Boundary terms in a cluster bound for the spinless t–V model on the square-octagon lattice at n = 1/2

Spinless fermions move on an infinite two-dimensional lattice with sites A, B, C and D in each cell. Each cell's bonds, with the far end's cell offset in brackets, are of two types:
  α (in squares): A–B, A–D, B–C, C–D
  β (between squares): A–C(1,0), B–D(0,1)
Each site has three bonds.

  H = Σ_bonds [−t T_ij + V q_i q_j],

with T_ij = c†_i c_j + h.c. and q_i = n_i − ½. Here t = 1 and V = 2. There are n = 1/2 fermions per site, or 2 per cell, and e is the ground-state energy per site.

Take the cluster A00 B00 C00 D00 A01 C01 D01 C10, with sites numbered 1 to 8 in that order. Sites are named by position, so B10 is site B of cell (1,0). Which equalities between the means of equivalent operators raise its lower bound on e most, starting from equal weights?

Bounds are rounded outwards (lower ones down, upper ones up). Gaps and percentages come from the printed numbers.

Averaging a ground state over the lattice's symmetries keeps its energy and gives equivalent terms equal means. All sites are equivalent. So if a cluster operator h has the same total coefficient, for each type of term, as one cell of H, then 4e = ⟨h⟩, which is at least the lowest level λ of h over all sectors of particle number. Particle–hole symmetry makes a chemical potential unnecessary. A cluster's means refer to the lowest state of h, or to a mixture if there are several. The cluster has the bonds α 12 14 23 34 57 67, β 18 27. Equal weights give
  h = −(2/3)(T_12 + T_14 + T_23 + T_34 + T_57 + T_67) − (T_18 + T_27) + (4/3)(q_1 q_2 + q_1 q_4 + q_2 q_3 + q_3 q_4 + q_5 q_7 + q_6 q_7) + 2(q_1 q_8 + q_2 q_7),
and e ≥ −1.2345. The largest sector has 70 states. Some of the means that should agree are (uncertified)
  T_12 0.199, T_14 0.242, T_23 0.380, T_34 0.728, T_57 0.458, T_67 0.458;
  q_1 q_2 −0.084, q_1 q_4 −0.091, q_2 q_3 −0.127, q_3 q_4 −0.205, q_5 q_7 −0.160, q_6 q_7 −0.160;
  T_18 0.862, T_27 0.537;
  q_1 q_8 −0.230, q_2 q_7 −0.166.

Upper bounds come from trial states. Uncorrelated sites, filled at random, have energy 0. A Hartree–Fock state in a doubled cell (densities that differ by up to 0.76 on equivalent sites) gives e ≤ −1.0615. Separate strips holding 11/12 of the bonds, in matrix-product states of bond dimension 50, give e ≤ −1.0013. A gap is the distance from a lower bound to −1.0615, relative to the energy 1.0615 gained over the uncorrelated sites.

If operators F and G are equivalent in the lattice, a multiple of F − G may be added to h, and the best one forces ⟨F⟩ = ⟨G⟩. For the five types of operator whose means disagree most, among simple ones on up to three orbitals, imposing just the most violated relation gives
  T_34 − T_12, with mean 0.529: e ≥ −1.2032;
  T_18 − T_27, with mean 0.325: e ≥ −1.2081;
  q_1 q_2 − q_3 q_4, with mean 0.121: e ≥ −1.1951;
  T_47 − T_38, with mean 0.119: e ≥ −1.2318;
  q_5 q_6 − q_1 q_3, with mean 0.104: e ≥ −1.2204.
Each step below makes such trials and keeps the best, reoptimizing all coefficients. An arrow is a translation, and ~ another symmetry.
step | F | G | their sites | ⟨F⟩, ⟨G⟩ before | both after | lower bound | its rise as a share of the starting gap
1 | q_1 q_2 | q_3 q_4 | A00 B00 ~ C00 D00 | −0.084, −0.205 | −0.123 | −1.1951 | 23%
2 | T_18 | T_27 | A00 C10 ~ B00 D01 | 0.758, 0.432 | 0.559 | −1.1710 | 14%
3 | T_34 | T_12 | C00 D00 ~ A00 B00 | 0.514, 0.242 | 0.333 | −1.1613 | 5.6%
4 | q_4 q_7 | q_3 q_8 | D00 D01 ~ C00 C10 | −0.096, −0.162 | −0.116 | −1.1513 | 5.8%
5 | q_1 T_56 | q_3 T_56 | A00 A01 C01 ~ C00 A01 C01 | 0.062, −0.034 | 0.024 | −1.1464 | 2.8%
6 | q_4 q_8 | q_3 q_7 | D00 C10 ~ C00 D01 | 0.155, 0.090 | 0.105 | −1.1396 | 3.9%
7 | q_5 q_6 | q_1 q_3 | A01 C01 → A00 C00 | 0.170, 0.095 | 0.108 | −1.1305 | 5.3%
8 | T_23 | T_34 | B00 C00 ~ C00 D00 | 0.466, 0.288 | 0.380 | −1.1282 | 1.3%
9 | T_47 | T_38 | D00 D01 ~ C00 C10 | −0.144, −0.300 | −0.193 | −1.1252 | 1.7%
10 | q_4 T_13 | q_7 T_56 | D00 A00 C00 → D01 A01 C01 | −0.021, −0.075 | −0.038 | −1.1219 | 1.9%
11 | T_14 | T_12 | A00 D00 ~ A00 B00 | 0.405, 0.367 | 0.378 | −1.1216 | 0.2%
12 | q_1 T_37 | q_4 T_28 | A00 C00 D01 ~ D00 B00 C10 | 0.017, −0.013 | 0.003 | −1.1199 | 1.0%
13 | q_3 T_25 | q_6 T_17 | C00 B00 A01 ~ C01 A00 D01 | 0.047, 0.019 | 0.007 | −1.1197 | 0.1%
14 | q_3 T_26 | q_5 T_17 | C00 B00 C01 ~ A01 A00 D01 | 0.080, 0.034 | 0.026 | −1.1173 | 1.4%
15 | q_4 q_8 | q_1 q_7 | D00 C10 ~ A00 D01 | 0.115, 0.099 | 0.106 | −1.1152 | 1.2%

At step 2 the largest mismatch, 0.330 between T_23 and T_12, would have gained 0.0108, against 0.0241 for the one kept. Steps 4, 5, 6, 7, 9, 10, 12, 13, 14 and 15 bring in operators that h did not contain. Rounded to three decimals, the final certificate adds to h
  1.769(q_1 q_2 − q_3 q_4) + 0.387(T_18 − T_27) + 0.498(T_34 − T_12) + 0.699(q_4 q_7 − q_3 q_8) − 0.101(q_1 T_56 − q_3 T_56) − 0.248(q_4 q_8 − q_3 q_7) + 0.624(q_5 q_6 − q_1 q_3) + 0.094(T_23 − T_34) + 0.232(T_47 − T_38) + 0.349(q_4 T_13 − q_7 T_56) − 0.087(T_14 − T_12) + 0.235(q_1 T_37 − q_4 T_28) + 0.449(q_3 T_25 − q_6 T_17) + 0.449(q_3 T_26 − q_5 T_17) + 0.989(q_4 q_8 − q_1 q_7).
With 0, 1, 2, … fermions the lowest levels are about 3.00, −1.66, −4.461, −4.461, −4.460, −4.461, −4.461, −1.66, 3.00. The proved minimum gives e ≥ −4.4609/4 ≥ −1.1153. A separate certificate, not shown, has less rounded coefficients, and its own minimum over all particle numbers gives −1.1152.

Optimizing the weights of H's terms imposes 12 relations and gives −1.1440. Whole families add to that:
family | more relations | lower bound | share of that gap closed
+ q_k T_ij | 38 | −1.1182 | 31%
+ q_i q_j | 11 | −1.1244 | 24%
+ T_ij | 3 | −1.1320 | 15%
+ the families on up to two orbitals together | 14 | −1.1144 | 36%
+ the families on up to three orbitals together | 52 | −1.1080 | 44%
The single families' largest mismatches at the optimized weights are q_8 T_13 0.146 against q_7 T_24 0.071; q_5 q_6 0.165 against q_2 q_4 0.094; T_47 −0.206 against T_38 −0.490.
The last row took 1 s from a warm start, and the 15 chosen relations reach 94% of its gain over their starting point.

The gap 0.0465 of the best bound splits among the terms of H by the difference of their uncertified means:
term | coefficient per site | mean in the bound | in the best trial state | part of the gap
T_ij on α bonds | −1 | 0.3794 | 0.3373 | 0.0421
q_i q_j on α bonds | 2 | −0.1425 | −0.1723 | −0.0596
T_ij on β bonds | −0.5 | 0.5413 | 0.3940 | 0.0737
q_i q_j on β bonds | 1 | −0.1728 | −0.1827 | −0.0099
These approximate parts add up to 0.0463.

Result: −1.1080 ≤ e ≤ −1.0615, a gap of 4.4%. The lower bound comes from adding the families on up to three orbitals together, by a separate certificate that is not shown.